Anticommutation bounds for Ising bonds with mixed axes in a field on a 14-site fragment of the simple cubic lattice

With Pauli matrices X, Y, Z on 14 sites, H is the sum of
−2XᵢXⱼ on i–j = 6–7, 8–9
−2ZᵢZⱼ on i–j = 1–2, 2–7, 3–4, 4–7, 5–6, 6–8, 7–9, 8–11, 8–13, 9–10, 11–12, 13–14
−YᵢYⱼ on i–j = 1–6, 3–6, 9–12, 9–14
−Zᵢ on every site
Bound its lowest eigenvalue E₀.

Bounds, including those on the stars' eigenvalues, are rounded outwards (lower ones down, upper ones up). Percentages come from the printed bounds.

The 32 terms alone give E₀ ≥ −14×2 − 18×1 = −46. If strings P anticommute in pairs, (Σ cP)² = Σ c². Split H into such groups, and add up their minima:
  −2X₆X₇ − 2Z₅Z₆ − Y₁Y₆ ≥ −3
  −2X₈X₉ − 2Z₉Z₁₀ − Y₉Y₁₂ ≥ −3
  −2Z₃Z₄ − Y₃Y₆ ≥ −√5
  −2Z₁₃Z₁₄ − Y₉Y₁₄ ≥ −√5
  the 22 terms left, one by one, ≥ −30
So E₀ ≥ −2×3 − 8×2 − 2×√5 − 14×1 ≥ −40.473.

Halving some terms between two groups does better:
  −X₆X₇ − 2Z₅Z₆ − 0.5Y₃Y₆ ≥ −√5.25
  −X₆X₇ − 2Z₆Z₈ − 0.5Y₁Y₆ ≥ −√5.25
  −X₈X₉ − 2Z₇Z₉ − 0.5Y₉Y₁₄ ≥ −√5.25
  −X₈X₉ − 2Z₉Z₁₀ − 0.5Y₉Y₁₂ ≥ −√5.25
  −2Z₁Z₂ − 0.5Y₁Y₆ ≥ −√4.25
  −2Z₃Z₄ − 0.5Y₃Y₆ ≥ −√4.25
  −2Z₁₁Z₁₂ − 0.5Y₉Y₁₂ ≥ −√4.25
  −2Z₁₃Z₁₄ − 0.5Y₉Y₁₄ ≥ −√4.25
  the 18 terms left, one by one, ≥ −22
So E₀ ≥ −4×√5.25 − 4×√4.25 − 4×2 − 14×1 ≥ −39.412.

Or split H into stars, each with the field on a site and half of each of its bonds. Their lowest eigenvalues are at least −2.062 for {1,3,12,14}, −3 for {2,4,11,13}, −2 for {5,10}, −3.317 for {6,9} and −4.124 for {7,8}, so E₀ ≥ −39.13.

From above, take a stabilizer state with Z₁ = Z₂ = Z₃ = Z₄ = Z₅ = Z₆ = Z₇ = Z₈ = Z₉ = Z₁₀ = Z₁₁ = Z₁₂ = Z₁₃ = Z₁₄ = +1. Then Z₁Z₂ = Z₁·Z₂ = +1, Z₂Z₇ = Z₂·Z₇ = +1, Z₃Z₄ = Z₃·Z₄ = +1, Z₄Z₇ = Z₄·Z₇ = +1, Z₅Z₆ = Z₅·Z₆ = +1, Z₆Z₈ = Z₆·Z₈ = +1, Z₇Z₉ = Z₇·Z₉ = +1, Z₈Z₁₁ = Z₈·Z₁₁ = +1, Z₈Z₁₃ = Z₈·Z₁₃ = +1, Z₉Z₁₀ = Z₉·Z₁₀ = +1, Z₁₁Z₁₂ = Z₁₁·Z₁₂ = +1 and Z₁₃Z₁₄ = Z₁₃·Z₁₄ = +1. The other 6 terms average 0, as each anticommutes with one of these (X₆X₇ with Z₆, X₈X₉ with Z₈, Y₁Y₆ with Z₁, Y₃Y₆ with Z₃, Y₉Y₁₂ with Z₉, Y₉Y₁₄ with Z₉). So E₀ ≤ −12×2 − 14×1 = −38.

A Lanczos vector on 16,384 states certifies E₀ ≤ −38.57985. Relative to that upper bound, the groups are 2.2% off, the stars 1.4% and the stabilizer state 1.5%. A moment bound minimizes ⟨H⟩ requiring only ⟨O†O⟩ ≥ 0, for O in the span of 1 and:
  the 42 single Paulis (41 moments after symmetry): E₀ ≥ −39.650, 2.8% off
  the 32 terms, knowing only which anticommute (Lovász): E₀ ≥ −38.754, 0.45% off
  the terms, with their true products (116 moments): E₀ ≥ −38.706, 0.33% off
  + all strings on a site or bond (239 moments, 0.2 s): E₀ ≥ −38.5799, <0.001% off
  + products of touching terms (445 moments, 0.5 s): E₀ ≥ −38.5799, <0.001% off
  + products of any two terms (2736 moments, 69 s): E₀ ≥ −38.5799, <0.001% off

Uncertified means of each type of term:
term | Lovász | last relaxation | a ground state
XX | 0.195 | 0.164 | 0.164
ZZ | 0.977 | 0.981 | 0.981
YY | 0.177 | 0.124 | 0.124
Z | 0.988 | 0.992 | 0.992